Bounds from concavity in the Kondo lattice model on a chain with triangles and three sites per cell at n = 1

Spin-½ electrons move on an infinite one-dimensional lattice with sites A, B and C in each cell. Each site i also has a localized spin ½, labelled i′. Each cell's bonds, with the far end's cell offset in brackets, are of four types:
  α: A–B, A–C
  β: B–C
  γ: B–B(1), C–C(1)
  δ: B–C(1)
Coordination numbers are 2 for A, and 5 for B and C.

  H = −Σ_bonds t T_ij + Σ_sites J_K S_i·S_i′,

with T_ij = Σ_σ (c†_iσ c_jσ + h.c.), n_i = n_i↑ + n_i↓ and S_i the spin at i. Here t = 1 and J_K = 4. There is n = 1 electron per site, and e is the ground-state energy per site. What do energy bounds at other values of J_K prove about w = ⟨∂H/∂J_K⟩ per site, in any ground state at J_K = 4?

Bounds on e and w are rounded outwards (lower ones down, upper ones up). Gaps come from the printed numbers.

Here w = (1/3)⟨S_i·S_i′ on A⟩ + (2/3)⟨S_i·S_i′ on B and C⟩, averaged over equivalent terms. The ground state at J_K = 4 is a trial state at any other J_K, so e(J_K) ≤ e(4) + (J_K − 4)w. A lower bound at a larger J_K therefore limits w from below, and one at a smaller J_K from above.

Lower bounds come from Anderson's argument. In a symmetry-averaged state equivalent terms have equal means, so one cell of H − μ Σ n_i has the same mean as any cluster operator h with the same total coefficient for each type of term. That mean is at least the lowest level of h over all particle numbers, or the sum of these if several clusters share h. The equivalent sites are B ~ C. The coefficients are optimized on the sites B0 C0 C1 (I) and A0 B0 C0 (II), and then on B0 A1 B1 C1 C2, there with T_ij and S_i·S_j allowed on further pairs, in 1 s a point. Sites are named by position, so B1 is site B of cell 1. Upper bounds are from matrix-product states of bond dimension up to 56. The gap between the two is given relative to the energy that the upper bound gains over uncorrelated sites, filled at random so as to minimize just the on-site terms.

At J_K = 4, with sites numbered from 1 as listed, the coefficients on three sites, at μ = −0.1, round to
  h on I = −0.83 T_12 − 2 T_23 − T_13 + 3.4 S_2·S_2′ + 4.3 S_3·S_3′ − 0.14 n_1 + 0.17 n_2 + 0.26 n_3.
  h on II = −2(T_12 + T_13)/2 − 0.17 T_23 + 4 S_1·S_1′ + 0.3(S_2·S_2′ + S_3·S_3′)/2 + 0.1 n_1 − 0.09(n_2 + n_3)/2.
With 0, 1, 2, … electrons the lowest levels are about 0.00, −4.56, −6.802, −6.807, −6.761, −4.12, 0.58 on I; 0.00, −3.51, −3.968, −3.974, −3.82, −3.60, 0.02 on II. The proved minima give e ≥ [−6.8066 − 3.9742 − 0.1 × 3]/3 ≥ −3.694.

At J_K = 8, the coefficients on three sites, at μ = −0.5, round to
  h on I = −0.94 T_12 − 2 T_23 − T_13 + 7.58 S_2·S_2′ + 8.09 S_3·S_3′ − 0.02 n_1 + 0.42 n_2 + 0.45 n_3.
  h on II = −2(T_12 + T_13)/2 − 0.06 T_23 + 8 S_1·S_1′ + 0.33(S_2·S_2′ + S_3·S_3′)/2 + 0.5 n_1 + 0.15(n_2 + n_3)/2.
The levels are about 0.00, −6.99, −11.579, −11.578, −11.551, −5.96, 1.70 on I; 0.00, −5.84, −5.940, −5.946, −5.74, −5.50, 1.30 on II. The proved minima give e ≥ [−11.5787 − 5.9457 − 0.5 × 3]/3 ≥ −6.342.

The table's other lower bounds, including all those on 5 sites, come from separate certificates that are not shown. Unless stated otherwise, what follows uses the better lower bound in each row.
J_K | lower bound, 3 sites | lower bound, 5 sites | upper bound | uncorrelated sites | gap
0 | −2.434 | −1.819 | – | – | –
1 | −2.505 | −2.026 | – | – | –
2 | −2.740 | −2.373 | −2.086 | −1.500 | 49%
3 | −3.156 | −2.866 | – | – | –
4 | −3.694 | −3.463 | −3.326 | −3.000 | 42%
6 | −4.960 | −4.804 | – | – | –
8 | −6.342 | −6.226 | −6.166 | −6.000 | 36%
12 | −9.225 | −9.150 | – | – | –
16 | −12.168 | −12.112 | – | – | –

The chords from J_K = 4 are:
  to 0: w ≤ (−3.326 + 1.819)/4 ≤ −0.376
  to 1: w ≤ (−3.326 + 2.026)/3 ≤ −0.433
  to 2: w ≤ (−3.326 + 2.373)/2 ≤ −0.476
  to 3: w ≤ (−3.326 + 2.866) ≤ −0.460
  to 6: w ≥ (−4.804 + 3.326)/2 ≥ −0.739
  to 8: w ≥ (−6.226 + 3.326)/4 ≥ −0.725
  to 12: w ≥ (−9.150 + 3.326)/8 ≥ −0.728
  to 16: w ≥ (−12.112 + 3.326)/12 ≥ −0.733
So −0.725 ≤ w ≤ −0.476, from J_K = 8 and 2. The trial state has −0.673 (uncertified). With three sites the range is −0.737 to −0.293. The short chord to 6 is not the best, and over so small a step the gap 0.137 amounts to 0.069 in w.

At J_K = 2 the best chords go to 6 and 0: w ≥ (−4.804 + 2.086)/4 ≥ −0.680 and w ≤ (−2.086 + 1.819)/2 ≤ −0.133, against −0.538 in the trial state.
At J_K = 8 the best chords go to 16 and 6: w ≥ (−12.112 + 6.166)/8 ≥ −0.744 and w ≤ (−6.166 + 4.804)/2 ≤ −0.681, against −0.729 in the trial state.
Thus w falls by at least 0.001 from J_K = 2 to 8. Concavity also fills in the table: e(5) is at least the average of −3.463 and −4.804, so at least −4.134, and at most −3.326 + 1 × (−0.476) ≤ −3.802.